A one-dimensional mixture of two Bose gases and two Fermi gases with contact repulsion

Spinless particles fill an infinite line, with ħ = 1, total density 1 and pair potentials λc δ(x − x′). We bound the ground-state energy per particle, E, at λ = 0.02, 0.1, 1 and 5.

Species | Density | Mass | c with A | c with B | c with C | c with D
A (boson) | 0.3 | 1 | 5 | 4 | 1 | 0
B (boson) | 0.5 | 1.25 | 4 | 5 | 1 | 1
C (fermion) | 0.1 | 1.25 | 1 | 1 | – | 2
D (fermion) | 0.1 | 1 | 0 | 1 | 2 | –

Bounds on E and e(γ) are rounded outwards (lower ones down, upper ones up). Gaps come from the printed numbers.

A Lieb–Liniger gas of density n, inverse mass μ and coupling g has the energy density μn³e(γ)/2, with γ = g/(μn). Here e rises from γ at weak coupling to π²/3, and is enclosed from its integral equation, at the unrounded γ. The lowest state of any symmetry is bosonic, so this is a lower bound for any set of species that share μ and g. Split H into such pieces, where the μ's of those that hold a species add to at most its 1/mass, and the g's of those that hold a pair to at most its λc. The pieces' energies add to a lower bound. Like fermions never meet, so their coupling counts as ∞.

λ | Piece | n | μ | g | γ | e(γ) ≥ | Energy
0.02 | ABC | 0.9 | 0.15 | 0.02 | 0.148 | 0.12536 | 0.006854
0.02 | AB | 0.8 | 0.55 | 0.06 | 0.136 | 0.11619 | 0.016360
0.02 | BD | 0.6 | 0.098 | 0.02 | 0.340 | 0.26338 | 0.002788
0.02 | CD | 0.2 | 0.046 | 0.04 | 4.35 | 1.6532 | 0.000304
0.02 | A | 0.3 | 0.3 | 0.02 | 0.222 | 0.18094 | 0.000733
0.02 | C | 0.1 | 0.604 | ∞ | ∞ | 3.2898 | 0.000994
0.02 | D | 0.1 | 0.856 | ∞ | ∞ | 3.2898 | 0.001408
So E ≥ 0.02944.
0.1 | ABC | 0.9 | 0.19 | 0.1 | 0.585 | 0.4168 | 0.02887
0.1 | AB | 0.8 | 0.5 | 0.3 | 0.750 | 0.5102 | 0.06531
0.1 | BD | 0.6 | 0.11 | 0.1 | 1.52 | 0.8684 | 0.01032
0.1 | CD | 0.2 | 0.23 | 0.2 | 4.35 | 1.653 | 0.00152
0.1 | A | 0.3 | 0.31 | 0.1 | 1.08 | 0.6754 | 0.00283
0.1 | C | 0.1 | 0.38 | ∞ | ∞ | 3.289 | 0.00062
0.1 | D | 0.1 | 0.66 | ∞ | ∞ | 3.289 | 0.00109
So E ≥ 0.1105.
1 | ABC | 0.9 | 0.22 | 1 | 5.05 | 1.777 | 0.1425
1 | AB | 0.8 | 0.54 | 3 | 6.94 | 2.036 | 0.2815
1 | BD | 0.6 | 0.0366 | 1 | 45.5 | 3.019 | 0.0119
1 | CD | 0.2 | 0.575 | 2 | 17.4 | 2.653 | 0.0061
1 | A | 0.3 | 0.24 | 1 | 13.9 | 2.526 | 0.0082
1 | C | 0.1 | 0.005 | ∞ | ∞ | 3.289 | 8×10⁻⁶
1 | D | 0.1 | 0.3884 | ∞ | ∞ | 3.289 | 0.0006
So E ≥ 0.450.
5 | ABC | 0.9 | 0.38 | 5 | 14.6 | 2.5569 | 0.3542
5 | AB | 0.8 | 0.42 | 15 | 44.6 | 3.0144 | 0.3241
5 | CD | 0.2 | 0.42 | 10 | 119 | 3.1820 | 0.0053
5 | A | 0.3 | 0.2 | 5 | 83.3 | 3.1375 | 0.0085
5 | D | 0.1 | 0.58 | ∞ | ∞ | 3.2898 | 0.0010
So E ≥ 0.693. Unused coupling: BB 5, BD 5.

From above, a group of species shares one Lieb–Liniger wavefunction, with μ averaged over its particles and g over its pairs. Groups that overlap are independent, and add the mean field λc n n′ for each two of their species. Separate domains divide the line; n is then the density inside one, and its energy is weighted by its share.

λ | Group | Domain (share) | n | μ | g | γ | e(γ) ≤ | Energy
0.02 | AB | 1 (1) | 0.8 | 0.875 | 0.090625 | 0.129 | 0.1108 | 0.024819
0.02 | C | 1 (1) | 0.1 | 0.8 | ∞ | ∞ | 3.290 | 0.001316
0.02 | D | 1 (1) | 0.1 | 1 | ∞ | ∞ | 3.290 | 0.001645
Mean field adds 0.003000, so E ≤ 0.03078.
0.1 | AB | 1 (1) | 0.8 | 0.875 | 29/64 | 0.647 | 0.4532 | 0.10152
0.1 | C | 1 (1) | 0.1 | 0.8 | ∞ | ∞ | 3.290 | 0.00132
0.1 | D | 1 (1) | 0.1 | 1 | ∞ | ∞ | 3.290 | 0.00165
Mean field adds 0.01500, so E ≤ 0.1195.
1 | A | 1 (0.38) | 15/19 | 1 | 5 | 6.33 | 1.963 | 0.1835
1 | D | 1 (0.38) | 5/19 | 1 | ∞ | ∞ | 3.290 | 0.0114
1 | B | 2 (0.62) | 25/31 | 0.8 | 5 | 7.75 | 2.123 | 0.2761
1 | C | 2 (0.62) | 5/31 | 0.8 | ∞ | ∞ | 3.290 | 0.0034
Mean field adds 0.0806, so E ≤ 0.555.
5 | A | 1 (0.35) | 6/7 | 1 | 25 | 29.2 | 2.8833 | 0.3178
5 | D | 1 (0.35) | 2/7 | 1 | ∞ | ∞ | 3.2899 | 0.0134
5 | B | 2 (0.54) | 25/27 | 0.8 | 25 | 33.8 | 2.9335 | 0.5030
5 | C | 3 (0.11) | 10/11 | 0.8 | ∞ | ∞ | 3.2899 | 0.1088
So E ≤ 0.943.

Method | λ = 0.02 | λ = 0.1 | λ = 1 | λ = 5
E ≥, pieces of one species (0.05 s per λ) | 0.01650 | 0.0532 | 0.161 | 0.199
E ≥, pieces of up to two species (0.1 s) | 0.02848 | 0.1062 | 0.425 | 0.623
E ≥, pieces of up to three species (0.1 s) | 0.02944 | 0.1105 | 0.450 | 0.693
E ≥, pieces of up to four species (0.1 s) | 0.02944 | 0.1105 | 0.450 | 0.693
E ≤, all independent | 0.03151 | 0.1283 | 0.912 | 3.950
E ≤, one group | 1.44755 | 1.4476 | 1.448 | 1.448
E ≤, all apart | 0.10273 | 0.2735 | 0.914 | 1.294
E ≤, best grouping | 0.03078 | 0.1195 | 0.555 | 0.943
best gap/upper bound | 4.4% | 7.5% | 19% | 27%